Concavity in a coupling for a lattice exciton on a pentagonal bipyramid

The bonds ⟨ij⟩ are 1–2, 1–5, 1–6, 1–7, 2–3, 2–6, 2–7, 3–4, 3–6, 3–7, 4–5, 4–6, 4–7, 5–6, 5–7. An electron hops with amplitude −t and a hole with −t′. They have energy U on the same site and V on bonded sites. Bound the lowest eigenvalue E(U) over the whole range given, and at its midpoint the ground-state mean O of dH/dU, which is the projector on sharing a site.
  (a) t = 1; t′ = 3; V = 0; −5 ≤ U ≤ −1
  (b) t = 3; t′ = 3; V = −2; −15 ≤ U ≤ −9
  (c) t = 1; t′ = 2; V = −2; −6 ≤ U ≤ 0

Bounds are rounded outwards (lower ones down, upper ones up). Percentages come from the rounded numbers as printed.

(a) Let ψ depend on the particles' sites, in the order named. No off-diagonal element is positive, so by Perron–Frobenius some ground state is nonnegative and has every symmetry. Up to the site permutations (1 2 3 4 5), (6 7) and (1 2)(3 5), the amplitudes (with their weights) are ψ₁ on [1,1] (5), ψ₂ on [1,2] (10), ψ₃ on [1,3] (10), ψ₄ on [1,6] (10), ψ₅ on [6,1] (10), ψ₆ on [6,6] (2), ψ₇ on [6,7] (2). The weight w counts the configurations that share an amplitude. H is symmetric for the squared norm Σ wψ², and ⟨H⟩ = Σ wψ(Hψ)/Σ wψ². On the amplitudes, H acts as
  (Hψ)₁ = Uψ₁ − 8ψ₂ − 6ψ₄ − 2ψ₅
  (Hψ)₂ = −4ψ₁ − 4ψ₃ − 6ψ₄ − 2ψ₅
  (Hψ)₃ = −4ψ₂ − 4ψ₃ − 6ψ₄ − 2ψ₅
  (Hψ)₄ = −3ψ₁ − 6ψ₂ − 6ψ₃ − 2ψ₄ − ψ₆ − ψ₇
  (Hψ)₅ = −ψ₁ − 2ψ₂ − 2ψ₃ − 6ψ₅ − 3ψ₆ − 3ψ₇
  (Hψ)₆ = −5ψ₄ − 15ψ₅ + Uψ₆
  (Hψ)₇ = −5ψ₄ − 15ψ₅

For any positive ψ, the lowest level is a weighted average of the entry-by-entry ratios Hψ/ψ, as the overlap of ψ with that nonnegative ground state shows. So the least ratio is a lower bound (Barta). Barta's bound at the two ends:
  at U = −5, ψ = (43, 33, 31, 38, 39, 59, 43) gives Hψ = (−785, −602, −562, −691, −711, −1070, −775) and E ≥ −785/43 ≥ −18.26
  at U = −1, ψ = (43, 41, 40, 47, 47, 57, 54) gives Hψ = (−747, −708, −700, −820, −820, −997, −940) and E ≥ −35/2 = −17.5
A minimum of linear functions is concave, so in between E lies above the chord through these bounds: E ≥ −17.31 + 0.19U.

The trial state (6, 5, 5, 6, 6, 8, 7) gives
  E ≤ [−2640 − 4600 − 4400 − 6300 − 6420 − 1920 − 1680 + (180 + 128)U]/(180 + 250 + 250 + 360 + 360 + 128 + 98) = (−27960 + 308U)/1626,
so −17.880 ≤ E(−3) ≤ −17.76. The midpoint's ground state is a trial state at both ends, so E(midpoint ± s) ≤ E(midpoint) ± sO. Thus (−17.5 + 17.76)/2 ≤ O ≤ (−17.76 + 18.26)/2, or 0.130 ≤ O ≤ 0.250. Numerically (uncertified) E(−3) ≈ −17.769 and O ≈ 0.192, so the range is 63% of |O|.

(b) Now
  (Hψ)₁ = Uψ₁ − 12ψ₂ − 6ψ₄ − 6ψ₅
  (Hψ)₂ = −6ψ₁ − 2ψ₂ − 6ψ₃ − 6ψ₄ − 6ψ₅
  (Hψ)₃ = −6ψ₂ − 6ψ₃ − 6ψ₄ − 6ψ₅
  (Hψ)₄ = −3ψ₁ − 6ψ₂ − 6ψ₃ − 8ψ₄ − 3ψ₆ − 3ψ₇
  (Hψ)₅ = −3ψ₁ − 6ψ₂ − 6ψ₃ − 8ψ₅ − 3ψ₆ − 3ψ₇
  (Hψ)₆ = −15ψ₄ − 15ψ₅ + Uψ₆
  (Hψ)₇ = −15ψ₄ − 15ψ₅

Barta's bound at the two ends:
  at U = −15, ψ = (43, 26, 21, 30, 30, 58, 30) gives Hψ = (−1317, −796, −642, −915, −915, −1770, −900) and E ≥ −1317/43 ≥ −30.63
  at U = −9, ψ = (43, 33, 29, 38, 38, 58, 40) gives Hψ = (−1239, −954, −828, −1099, −1099, −1662, −1140) and E ≥ −1099/38 ≥ −28.93
The chord gives E ≥ −26.385 + 0.283U, with its left end kept and its slope rounded down.

The trial state (9, 6, 5, 7, 7, 12, 7) gives
  E ≤ [−7020 − 10800 − 7500 − 14420 − 14420 − 5040 − 2940 + (405 + 288)U]/(405 + 360 + 250 + 490 + 490 + 288 + 98) = (−62140 + 693U)/2381,
so −29.781 ≤ E(−12) ≤ −29.59. The ends then give (−28.93 + 29.59)/3 ≤ O ≤ (−29.59 + 30.63)/3, or 0.220 ≤ O ≤ 0.347. Numerically E(−12) ≈ −29.593 and O ≈ 0.285, so the range is 45% of |O|.

(c) Now
  (Hψ)₁ = Uψ₁ − 6ψ₂ − 4ψ₄ − 2ψ₅
  (Hψ)₂ = −3ψ₁ − 2ψ₂ − 3ψ₃ − 4ψ₄ − 2ψ₅
  (Hψ)₃ = −3ψ₂ − 3ψ₃ − 4ψ₄ − 2ψ₅
  (Hψ)₄ = −2ψ₁ − 4ψ₂ − 4ψ₃ − 4ψ₄ − ψ₆ − ψ₇
  (Hψ)₅ = −ψ₁ − 2ψ₂ − 2ψ₃ − 6ψ₅ − 2ψ₆ − 2ψ₇
  (Hψ)₆ = −5ψ₄ − 10ψ₅ + Uψ₆
  (Hψ)₇ = −5ψ₄ − 10ψ₅

Barta's bound at the two ends:
  at U = −6, ψ = (41, 30, 24, 34, 35, 56, 34) gives Hψ = (−632, −461, −368, −524, −539, −856, −520) and E ≥ −632/41 ≥ −15.42
  at U = 0, ψ = (30, 33, 29, 38, 38, 40, 40) gives Hψ = (−426, −471, −414, −540, −542, −570, −570) and E ≥ −414/29 ≥ −14.28
The chord gives E ≥ −14.28 + 0.19U.

The trial state (8, 7, 6, 8, 8, 10, 8) gives
  E ≤ [−3600 − 7280 − 5220 − 9440 − 9440 − 2400 − 1920 + (320 + 200)U]/(320 + 490 + 360 + 640 + 640 + 200 + 128) = (−39300 + 520U)/2778,
so −14.850 ≤ E(−3) ≤ −14.7. The ends then give (−14.28 + 14.7)/3 ≤ O ≤ (−14.7 + 15.42)/3, or 0.140 ≤ O ≤ 0.240. Numerically E(−3) ≈ −14.712 and O ≈ 0.183, so the range is 55% of |O|.